Li₃H⁹⁺ as an even chain: a lower bound from the local energy, built term by term

An electron moves around these fixed nuclei, with positions (x, y, z) in bohr:
  1: charge 1 at (0, 0, −0.988)
  2: charge 3 at (0, 0, −0.488)
  3: charge 3 at (0, 0, 0.012)
  4: charge 3 at (0, 0, 0.512)
E is the ground-state energy. In atomic units, without the constant repulsion between the nuclei, H = −∇²/2 + V, where V is the sum over the nuclei of −(charge)/(distance from the nucleus). Write Δ for ∇².
A variational calculation with many Gaussians gives E ≈ −17.312 (computed). The task is to prove a lower bound without a basis set.

Terms that are alike share a coefficient, and are written as sums:
  Σ is over all the nuclei
  Σ_A is over nucleus 1
  Σ_B is over nucleus 2
  Σ_C is over nucleus 3
  Σ_D is over nucleus 4
  Σ_K is over the pair (1, 2), 0.50 apart
  Σ_L is over the pair (2, 3), 0.50 apart
  Σ_M is over the pair (3, 4), 0.50 apart
Inside a sum, a is the electron's distance from the first nucleus and b from the second. So |∇a| = 1 and Δa = 2/a, and c = ∇a·∇b is the cosine of the angle between the directions to the two nuclei. Also r² = x² + y² + z².

The local energy of φ = exp(−S) is
  W = Hφ/φ = V + ΔS/2 − |∇S|²/2.
For any state ψ, integration by parts gives ⟨ψ|H − W|ψ⟩ = ∫|∇ψ − ψ∇φ/φ|²/2 ≥ 0, so E ≥ inf W (Barta's inequality). Here S must be finite inside the region. It may have cusps, but no kink across a surface, which would add a delta function to W. W is concave in the coefficients of S, so optimizing them is a convex problem with one constraint for each configuration, and only a few constraints are active. Adding a multiple of f to S changes W at the rate Δf/2 − ∇S·∇f. It can raise the best bound by at most its coefficient times the sum of these rates, weighted by the active constraints' Lagrange multipliers. Limits are for ε → 0⁺. Where W diverges, the constraint is that its leading coefficient is not negative, and the rates are those of that coefficient. The rates use the printed coefficients. Multipliers and optimized values are only computed. The multipliers add up to 1, apart from those where W diverges, and negligible ones are left out. “Proved” means that W ≥ the bound was verified for all configurations by interval arithmetic on boxes, with 1/r as a coordinate far away, and with each pole bounded through its coefficient. Proved bounds are rounded down, and the gaps and their percentages come from the bounds and E as printed.

Start with S = α Σ_A(a) + β Σ_B(a) + γ Σ_C(a) + δ Σ_D(a), a product of orbitals on all the nuclei. W's poles at the nuclei must not be negative, so α ≥ 1, β ≥ 3, γ ≥ 3 and δ ≥ 3. But far away all the ∇a are parallel, so |∇S|² tends to at least 100, and the best bound is only −50. S needs each cusp only near its own nucleus.

Each new term comes from a scan of simple ones, with additive constants sized from the variational calculation. Every candidate in turn is added, with all the coefficients roughly optimized, and one is picked by how close its bound comes to the computed E, with a penalty for a long formula. The other candidates shown are sampled afterwards, favouring those that gain, but leaving out any that beat it or nearly tie. Pairs of the candidates shown are tried too, though some may be skipped. A pair is kept only if it looks clearly better than those tried that include the term picked and have no tiny coefficient. The search also tries dropping a term that it added earlier, or changing any additive constant in it. These tries are reported only when they are adopted.

Round 1. About 330 candidates are tried for a term ηf, including these:
  f = ln(0.1 Σ_A(exp(−4a)) + Σ_B(exp(−4a)) + Σ_C(exp(−4a)) + Σ_D(exp(−4a))).
  f = Σ_L(1/(a + b)), Δf = Σ_L(−2/(a(a + b)²) − 2/(b(a + b)²) + 4(1 + c)/(a + b)³).
  f = ln(Σ(a)), for which, with m for the sum, ∇m = Σ((1)∇a), Δm = Σ(2/a) and Δf = Δm/m − |∇m|²/m².
  f = Σ_C(ln(0.3 + a²)), Δf = Σ_C(6/(0.3 + a²) − 4a²/(0.3 + a²)²).
  f = ln(Σ(exp(−2.5a))), for which, with m for the sum, ∇m = Σ((−2.5 exp(−2.5a))∇a), Δm = Σ((6.25 − 5/a) exp(−2.5a)) and Δf = Δm/m − |∇m|²/m².
  f = Σ_K((a − b)³), Δf = Σ_K(−6a²/b + 30a + 6b²/a − 30b − 12ac + 12bc).
With all the coefficients optimized again:
  f | best η | bound
  ln(0.1 Σ_A(exp(−4a)) + Σ_B(exp(−4a)) + Σ_C(exp(−4a)) + Σ_D(exp(−4a))) | −0.71 | −17.9
  Σ_L(1/(a + b)) | −0.88 | −31.2
  ln(Σ(a)) | 12 | −29.3
  Σ_C(ln(0.3 + a²)) | no gain (meaning under about 1% of what is left to gain)
  ln(Σ(exp(−2.5a))) | −1.6 | −18.3
  Σ_K((a − b)³) | no gain
Keep ln(0.1 Σ_A(exp(−4a)) + Σ_B(exp(−4a)) + Σ_C(exp(−4a)) + Σ_D(exp(−4a))), so that S = α Σ_A(a) + β Σ_B(a) + γ Σ_C(a) + δ Σ_D(a) + η ln(0.1 Σ_A(exp(−4a)) + Σ_B(exp(−4a)) + Σ_C(exp(−4a)) + Σ_D(exp(−4a))).
With η = −0.71, δ = 0.78, γ = 0.77, β = 0.65 and α = 0.25, E ≥ −17.87 is proved, which leaves a gap of 0.56 to the computed E.
At the optimum, the active constraints are:
  (1) (0.21, 0, −0.13), 0.25 from nucleus 3: multiplier 0.57
  (2) (0, 0, 0.71), 0.20 from nucleus 4: multiplier 0.2
  (3) (0.17, 0, 0.11), 0.20 from nucleus 3: multiplier 0.18
  (4) (0, 0, −0.67), 0.18 from nucleus 2: multiplier 0.05
  (5) (ε, 0, 0.012), on nucleus 3: εW → γ − 3.14η − 3 (to three digits), multiplier 0.054

Round 2. About 310 candidates are tried for a term ζf, including these:
  f = Σ_C(√(0.1 + a²)), Δf = Σ_C(3/√(0.1 + a²) − a²/((0.1 + a²)√(0.1 + a²))).
  f = ln(Σ_A(exp(−4a)) + Σ_B(exp(−4a)) + 30 Σ_C(exp(−4a)) + Σ_D(exp(−4a))).
  f = ln(0.3 + r²), Δf = 6/(0.3 + r²) − 4r²/(0.3 + r²)².
  f = 1/Σ(a), for which, with m for the sum, ∇m = Σ((1)∇a), Δm = Σ(2/a) and Δf = 2|∇m|²/m³ − Δm/m².
  f = Σ_K(ln(0.03 + ab)), Δf = Σ_K(2a/(b(0.03 + ab)) + 2b/(a(0.03 + ab)) + 2c/(0.03 + ab) − a²/(0.03 + ab)² − b²/(0.03 + ab)² − 2abc/(0.03 + ab)²).
  f = Σ_D(1/(0.03 + a²)), Δf = Σ_D(8a²/(0.03 + a²)³ − 6/(0.03 + a²)²).
The rates are left out, because not all their weighted sums are reliable.
With all the coefficients optimized again:
  f | best ζ | bound
  Σ_C(√(0.1 + a²)) | 0.47 | −17.80
  ln(Σ_A(exp(−4a)) + Σ_B(exp(−4a)) + 30 Σ_C(exp(−4a)) + Σ_D(exp(−4a))) | −0.63 | −17.64
  ln(0.3 + r²) | 0.15 | −17.80
  1/Σ(a) | no gain
  Σ_K(ln(0.03 + ab)) | no gain
  Σ_D(1/(0.03 + a²)) | 0.00065 | −17.83
Keep ln(Σ_A(exp(−4a)) + Σ_B(exp(−4a)) + 30 Σ_C(exp(−4a)) + Σ_D(exp(−4a))), so that S = α Σ_A(a) + β Σ_B(a) + γ Σ_C(a) + δ Σ_D(a) + η ln(0.1 Σ_A(exp(−4a)) + Σ_B(exp(−4a)) + Σ_C(exp(−4a)) + Σ_D(exp(−4a))) + ζ ln(Σ_A(exp(−4a)) + Σ_B(exp(−4a)) + 30 Σ_C(exp(−4a)) + Σ_D(exp(−4a))).
With ζ = −0.6, η = −0.58, δ = 0.78, γ = −1.2, β = 0.66 and α = 0.28, E ≥ −17.65 is proved, which leaves a gap of 0.34.
At the optimum, the active constraints are:
  (1) (0.23, 0, −0.22), 0.33 from nucleus 3: multiplier 0.35
  (2) (0.214, 0, 0.143), 0.25 from nucleus 3: multiplier 0.33
  (3) (0.21, 0, −0.51), 0.21 from nucleus 2: multiplier 0.2
  (4) (0, 0, 0.74), 0.23 from nucleus 4: multiplier 0.12
  (5) (ε, 0, 0.012), on nucleus 3: εW → γ − 3.14η − 3.96ζ − 3 (to three digits), multiplier 0.42

Round 3. About 290 candidates are tried for a term κf, including these:
  f = Σ_D(a²/(1 + a)), Δf = Σ_D(6/(1 + a) − 6a/(1 + a)² + 2a²/(1 + a)³).
  f = Σ_D(√(0.3 + a²)), Δf = Σ_D(3/√(0.3 + a²) − a²/((0.3 + a²)√(0.3 + a²))).
  f = Σ_C(√(0.3 + a²)), Δf = Σ_C(3/√(0.3 + a²) − a²/((0.3 + a²)√(0.3 + a²))).
  f = Σ_M(ab/(1 + a + b)), Δf = Σ_M(2a/(b(1 + a + b)) + 2b/(a(1 + a + b)) + 2c/(1 + a + b) − 2a(2 + c)/(1 + a + b)² − 2b(2 + c)/(1 + a + b)² + 4ab(1 + c)/(1 + a + b)³).
  f = Σ_K(ln(0.1 + ab)), Δf = Σ_K(2a/(b(0.1 + ab)) + 2b/(a(0.1 + ab)) + 2c/(0.1 + ab) − a²/(0.1 + ab)² − b²/(0.1 + ab)² − 2abc/(0.1 + ab)²).
With all the coefficients optimized again:
  f | rates at (1), (2), (3), (4), (5) | weighted sum | best κ | bound
  Σ_D(a²/(1 + a)) | −0.15, 1.2, −1.1, 0.25, 0 | 0.15 | 0.59 | −17.55
  Σ_D(√(0.3 + a²)) | −0.21, 1.5, −1.3, 0.39, 0 | 0.21 | 0.48 | −17.56
  Σ_C(√(0.3 + a²)) | 0.71, 0.93, −0.63, −2.9, 0 | 0.081 | 0.30 | −17.62
  Σ_M(ab/(1 + a + b)) | 0.087, 0.12, −0.58, −0.46, 0.33 | 0.037 | 0.14 | −17.63
  Σ_K(ln(0.1 + ab)) | 2.3, −2.6, 2.0, −6.5, 0 | −0.43 | −0.061 | −17.62
Keep Σ_D(a²/(1 + a)), so that S = α Σ_A(a) + β Σ_B(a) + γ Σ_C(a) + δ Σ_D(a) + η ln(0.1 Σ_A(exp(−4a)) + Σ_B(exp(−4a)) + Σ_C(exp(−4a)) + Σ_D(exp(−4a))) + ζ ln(Σ_A(exp(−4a)) + Σ_B(exp(−4a)) + 30 Σ_C(exp(−4a)) + Σ_D(exp(−4a))) + κ Σ_D(a²/(1 + a)).
With κ = 0.6, ζ = −0.62, η = −0.585, δ = 0.49, γ = −1.29, β = 0.56 and α = 0.455, E ≥ −17.56 is proved, which leaves a gap of 0.25.
At the optimum, the active constraints are:
  (1) (0.26, 0, −0.23), 0.36 from nucleus 3: multiplier 0.54
  (2) (0.03, 0, 0.17), 0.16 from nucleus 3: multiplier 0.15
  (3) (0.54, 0, −0.67), 0.57 from nucleus 2: multiplier 0.11
  (4) (0, 0, 0.7), 0.19 from nucleus 4: multiplier 0.1
  (5) (0.15, 0, −0.47), 0.15 from nucleus 2: multiplier 0.1
  (6) (ε, 0, 0.012), on nucleus 3: εW → γ − 3.14η − 3.96ζ − 3 (to three digits), multiplier 0.34

Round 4. About 280 candidates are tried for a term νf, including these:
  f = ln(Σ_A(exp(−6a)) + Σ_B(exp(−6a)) + Σ_C(exp(−6a)) + 0.1 Σ_D(exp(−6a))).
  f = ln(Σ_A(exp(−6a)) + Σ_B(exp(−6a)) + Σ_C(exp(−6a)) + 2 Σ_D(exp(−6a))).
  f = 1/Σ(1/(0.5 + a)), for which, with m for the sum, ∇m = Σ((−1/(0.5 + a)²)∇a), Δm = Σ(2/(0.5 + a)³ − 2/(a(0.5 + a)²)) and Δf = 2|∇m|²/m³ − Δm/m².
  f = Σ_L((a − b)⁴), Δf = Σ_L(8(a − b)³/a − 8(a − b)³/b + 24(1 − c)(a − b)²).
With all the coefficients optimized again:
  f | rates at (1), (2), (3), (4), (5), (6) | weighted sum | best ν | bound
  ln(Σ_A(exp(−6a)) + Σ_B(exp(−6a)) + Σ_C(exp(−6a)) + 0.1 Σ_D(exp(−6a))) | 6.63, −19.9, 16.9, 7.38, −13.7, −5.68 | −0.11 | no gain
  ln(Σ_A(exp(−6a)) + Σ_B(exp(−6a)) + Σ_C(exp(−6a)) + 2 Σ_D(exp(−6a))) | 7.6, −8.4, 17, −0.059, −13, −5.2 | 1.6 | 0.069 | −17.482
  1/Σ(1/(0.5 + a)) | −0.0928, 0.573, −0.690, −0.490, 0.343, 0.184 | 0.0078 | no gain
  Σ_L((a − b)⁴) | 0.0014, −2.3, 0.14, −0.31, 0.56, −0.50 | −0.47 | −0.11 | −17.525
Keep ln(Σ_A(exp(−6a)) + Σ_B(exp(−6a)) + Σ_C(exp(−6a)) + 2 Σ_D(exp(−6a))), so that S = α Σ_A(a) + β Σ_B(a) + γ Σ_C(a) + δ Σ_D(a) + η ln(0.1 Σ_A(exp(−4a)) + Σ_B(exp(−4a)) + Σ_C(exp(−4a)) + Σ_D(exp(−4a))) + ζ ln(Σ_A(exp(−4a)) + Σ_B(exp(−4a)) + 30 Σ_C(exp(−4a)) + Σ_D(exp(−4a))) + κ Σ_D(a²/(1 + a)) + ν ln(Σ_A(exp(−6a)) + Σ_B(exp(−6a)) + Σ_C(exp(−6a)) + 2 Σ_D(exp(−6a))).
With ν = 0.07, κ = 0.46, ζ = −0.51, η = −0.73, δ = 0.51, γ = −0.95, β = 0.52 and α = 0.41, E ≥ −17.491 is proved, which leaves a gap of 0.18.
At the optimum, the active constraints are:
  (1) (0.21, 0, 0.18), 0.27 from nucleus 3: multiplier 0.34
  (2) (0.24, 0, −0.1), 0.26 from nucleus 3: multiplier 0.33
  (3) (0.46, 0, −0.79), 0.50 from nucleus 1: multiplier 0.17
  (4) (0.13, 0, −0.46), 0.13 from nucleus 2: multiplier 0.13
  (5) (0, 0, 0.64), 0.13 from nucleus 4: multiplier 0.03
  (6) (ε, 0, 0.012), on nucleus 3: εW → γ − 3.14η − 3.96ζ − 5.21ν − 3 (to three digits), multiplier 0.42

Round 5. About 240 candidates are tried for a term τf, including these:
  f = Σ_K(ln(a² + b²)), Δf = Σ_K(12/(a² + b²) − 4a²/(a² + b²)² − 4b²/(a² + b²)² − 8abc/(a² + b²)²).
  f = Σ_C(ln(0.1 + a)), Δf = Σ_C(2/(a(0.1 + a)) − 1/(0.1 + a)²).
  f = Σ_A(ln(0.1 + a)), Δf = Σ_A(2/(a(0.1 + a)) − 1/(0.1 + a)²).
  f = Σ_A(a²/(0.3 + a)), Δf = Σ_A(6/(0.3 + a) − 6a/(0.3 + a)² + 2a²/(0.3 + a)³).
With all the coefficients optimized again:
  f | rates at (1), (2), (3), (4), (5), (6) | weighted sum | best τ | bound
  Σ_K(ln(a² + b²)) | −2.9, 0.69, −8.3, 10, −6.7, 0 | −1.1 | −0.036 | −17.461
  Σ_C(ln(0.1 + a)) | −2.5, −2.7, −3.8, −1.3, −5.8, 10 | 1.5 | 0.0027 | −17.480
  Σ_A(ln(0.1 + a)) | −1.1, 0.28, −1.8, 2.2, −2.8, 0 | −0.39 | −0.14 | −17.436
  Σ_A(a²/(0.3 + a)) | −1.0, 0.78, −0.043, 2.1, −4.4, 0 | 0.051 | 1.2 | −17.431
Keep Σ_A(a²/(0.3 + a)), so that S = α Σ_A(a) + β Σ_B(a) + γ Σ_C(a) + δ Σ_D(a) + η ln(0.1 Σ_A(exp(−4a)) + Σ_B(exp(−4a)) + Σ_C(exp(−4a)) + Σ_D(exp(−4a))) + ζ ln(Σ_A(exp(−4a)) + Σ_B(exp(−4a)) + 30 Σ_C(exp(−4a)) + Σ_D(exp(−4a))) + κ Σ_D(a²/(1 + a)) + ν ln(Σ_A(exp(−6a)) + Σ_B(exp(−6a)) + Σ_C(exp(−6a)) + 2 Σ_D(exp(−6a))) + τ Σ_A(a²/(0.3 + a)).
With τ = 1.2, ν = 0.074, κ = 0.64, ζ = −0.53, η = −0.747, δ = 0.43, γ = −1.06, β = 0.49 and α = −0.688, E ≥ −17.435 is proved, which leaves a gap of 0.12.

So far, S = −0.688 Σ_A(a) + 0.49 Σ_B(a) − 1.06 Σ_C(a) + 0.43 Σ_D(a) − 0.747 ln(0.1 Σ_A(exp(−4a)) + Σ_B(exp(−4a)) + Σ_C(exp(−4a)) + Σ_D(exp(−4a))) − 0.53 ln(Σ_A(exp(−4a)) + Σ_B(exp(−4a)) + 30 Σ_C(exp(−4a)) + Σ_D(exp(−4a))) + 0.64 Σ_D(a²/(1 + a)) + 0.074 ln(Σ_A(exp(−6a)) + Σ_B(exp(−6a)) + Σ_C(exp(−6a)) + 2 Σ_D(exp(−6a))) + 1.2 Σ_A(a²/(0.3 + a))
gives E ≥ −17.435. The gap is 0.71% of the binding energy, −E.

The search went further. Those steps are left out, as each gained little or was not proved, but they did lead to a better bound. The best one proved is E ≥ −17.422, which leaves a gap of 0.11, and comes from
  S = −0.687 Σ_A(a) + 0.463 Σ_B(a) − 0.969 Σ_C(a) + 0.406 Σ_D(a) − 0.751 ln(0.1 Σ_A(exp(−4a)) + Σ_B(exp(−4a)) + Σ_C(exp(−4a)) + Σ_D(exp(−4a))) − 0.51 ln(Σ_A(exp(−4a)) + Σ_B(exp(−4a)) + 30 Σ_C(exp(−4a)) + Σ_D(exp(−4a))) + 0.64 Σ_D(a²/(1 + a)) + 0.07 ln(Σ_A(exp(−6a)) + Σ_B(exp(−6a)) + Σ_C(exp(−6a)) + 2 Σ_D(exp(−6a))) + 1.2 Σ_A(a²/(0.3 + a)) + 0.0004/(0.03 + r²).